Bounds on the magnetization curve of the spin-1/2 Heisenberg antiferromagnet on the stacked dice lattice, J = (1, 1, 1)

Spins 1/2 sit on the infinite stacked dice lattice (identical layers directly above each other). Its 3D cell has three sites (A, B1, B2), and B1(1,0,0) is B1 shifted by (1,0,0) cells. Each cell's nine bonds form three symmetry classes:
class 1, J₁ = 1: A–B1, A–B1(1,0,0), A–B1(0,1,0), A–B2, A–B2(−1,0,0), A–B2(0,−1,0) (in a layer, making sheets)
class 2, J₂ = 1: B1–B1(0,0,1), B2–B2(0,0,1) (between layers, making chains)
class 3, J₃ = 1: A–A(0,0,1) (between layers, making chains)
H = Σ J Sᵢ·Sⱼ − h Σ Sᶻᵢ counts each bond once, with ħ = 1. Bound the ground-state energy per site e at every h ≥ 0, and the field h* at which all spins become polarized.

Decimal bounds and ranges are rounded outwards (lower ends down, upper ends up). Gaps come from the rounded bounds.

Let c₁, c₂, c₃ be the mean of ⟨S·S⟩ over each class, and m that of ⟨Sᶻ⟩, which by site letter is m = (1/3)m(A) + (2/3)m(B). Then e = 2c₁ + (2/3)c₂ + (1/3)c₃ − hm. A piece with total spin T has Tᶻ ≤ T, so any rising line under its levels, plotted against T, is an operator inequality in Tᶻ. Averaged over the piece's symmetry copies, it holds for these means in any state. S₁, S₂, … are a piece's spins as listed, and a sum of spins shares its letter with its quantum number.

The bond A–B1 has levels −3/4, 1/4 at T = 0, 1, so c₁ ≥ max[−3/4, m(A) + m(B) − 3/4].
The bond B1–B1(0,0,1) likewise gives c₂ ≥ max[−3/4, 2m(B) − 3/4].
The bond A–A(0,0,1) likewise gives c₃ ≥ max[−3/4, 2m(A) − 3/4].
(a) On the six-arm star {A, B1, B2, B1(1,0,0), B1(0,1,0), B2(−1,0,0), B2(0,−1,0)}, K = S₂+…+S₇ and T = S₁+K give S₁·K = (1/2)T(T+1) − (1/2)K(K+1) − 3/8. Its lowest level for each T is −1, −3/2, −2, 3/2 at T = 1/2, 3/2, 5/2, 7/2, and Tᶻ averages to m(A) + 6m(B). So
  6c₁ ≥ max[−2, (7/2)m(A) + 21m(B) − 43/4].
(b) On the eight-arm star {A, B1, B2, A(0,0,1), A(0,0,−1), B1(1,0,0), B1(0,1,0), B2(−1,0,0), B2(0,−1,0)}, K = S₂+…+S₉ and T = S₁+K give S₁·K = (1/2)T(T+1) − (1/2)K(K+1) − 3/8. Its lowest level for each T is −1, −3/2, −2, −5/2, 2 at T = 1/2, 3/2, 5/2, 7/2, 9/2, and Tᶻ averages to 3m(A) + 6m(B). So
  6c₁ + 2c₃ ≥ max[−5/2, (27/2)m(A) + 27m(B) − 73/4].
(c) On the five-arm star {B1, A, A(−1,0,0), A(0,−1,0), B1(0,0,1), B1(0,0,−1)}, K = S₂+…+S₆ and T = S₁+K give S₁·K = (1/2)T(T+1) − (1/2)K(K+1) − 3/8. Its lowest level for each T is −3/4, −5/4, −7/4, 5/4 at T = 0, 1, 2, 3, and Tᶻ averages to 3m(A) + 3m(B). So
  3c₁ + 2c₂ ≥ max[−7/4, 9m(A) + 9m(B) − 31/4].

Minimizing e under these, with c₁ ≤ 1/4, c₂ ≤ 1/4, c₃ ≤ 1/4, |m(A)| ≤ 1/2 and |m(B)| ≤ 1/2, gives a broken line:
h | optimal c₁, c₂, c₃ | optimal m(A), m(B) | e ≥
0 to 26/7 | −17/52, −5/13, −7/26 | 25/104, 19/104 | −1 − (21/104)h
26/7 to 29/4 | −5/22, 5/44, −25/44 | 1/11, 19/44 | −25/44 − (7/22)h
above 29/4 | 1/4, 1/4, 1/4 | 1/2, 1/2 | 3/4 − (1/2)h
As e is concave in h, and its slope is at least −1/2, only the corners need proof, each by a positive combination of the inequalities:
  h = 0: e = (1/3)(3c₁ + c₃) + (1/3)(3c₁ + 2c₂) ≥ −5/12 − 7/12 = −1
  h = 26/7: e = (8/7)(c₁ − m(A) − m(B)) + (2/3)(c₂ − 2m(B)) + (1/21)(c₃ − 2m(A)) + (2/7)(3c₁ + c₃) ≥ −6/7 − 1/2 − 1/28 − 5/14 = −7/4
  h = 29/4: e = (7/5)(c₁ − m(A) − m(B)) + (2/3)(c₂ − 2m(B)) + (1/3)(c₃ − 2m(A)) + (1/20)(12c₁ − 7m(A) − 42m(B)) ≥ −21/20 − 1/2 − 1/4 − 43/40 = −23/8

Trial states give upper bounds. In the cone state the spins have azimuth 0° at A, 180° at B1, 180° at B2, advancing by 0°, 0° and 180° per cell along the axes, and one polar angle θ. So e ≤ −(3/4) sin²θ + (3/4) cos²θ − (1/2)h cos θ, which is least at cos θ = (1/6)h, up to 1.
State 1 has all spins up: c₁ = 1/4, c₂ = 1/4, c₃ = 1/4 and m = 1/2, so e ≤ 3/4 − (1/2)h.

The pieces are added one at a time below. Gaps are relative to 0.750, the size of the trial energy at h = 0. The last column is what the inequalities allow once e is at most the trial energy, before that is rounded.
h | e ≥ from bonds | with (a) | with (b) | with (c) | e ≤ | gap | m over its saturated value
0 | −2.250 | −1.417 | −1.250 | −1.000 | −0.750 (cone) | 33% | ≤ 0.54
2 | −2.250 | −1.417 | −1.417 | −1.404 | −0.916 (cone) | 65% | ≤ 0.75
4 | −2.250 | −1.973 | −1.841 | −1.841 | −1.416 (cone) | 57% | 0.20 to 0.90
6 | −2.584 | −2.528 | −2.478 | −2.478 | −2.250 (state 1) | 30% | 0.43 to 1.00

Above h = 29/4 the lower bound equals the polarized state's energy, so h* ≤ 29/4. The cone is lower than that state up to h = 6. Small tilts εu, with u = 2, −1, −1 on A, B1, B2 and reversed with each step along the third axis, do better. As Σ(uᵢ − uⱼ)² is 54, 8 and 16 by class, they change a cell's energy by ε²/2 times hΣSᵢuᵢ² − ΣJSᵢSⱼ(uᵢ − uⱼ)² = 3h − 39/2, which is negative for h < 13/2. So 6.500 ≤ h* ≤ 7.250.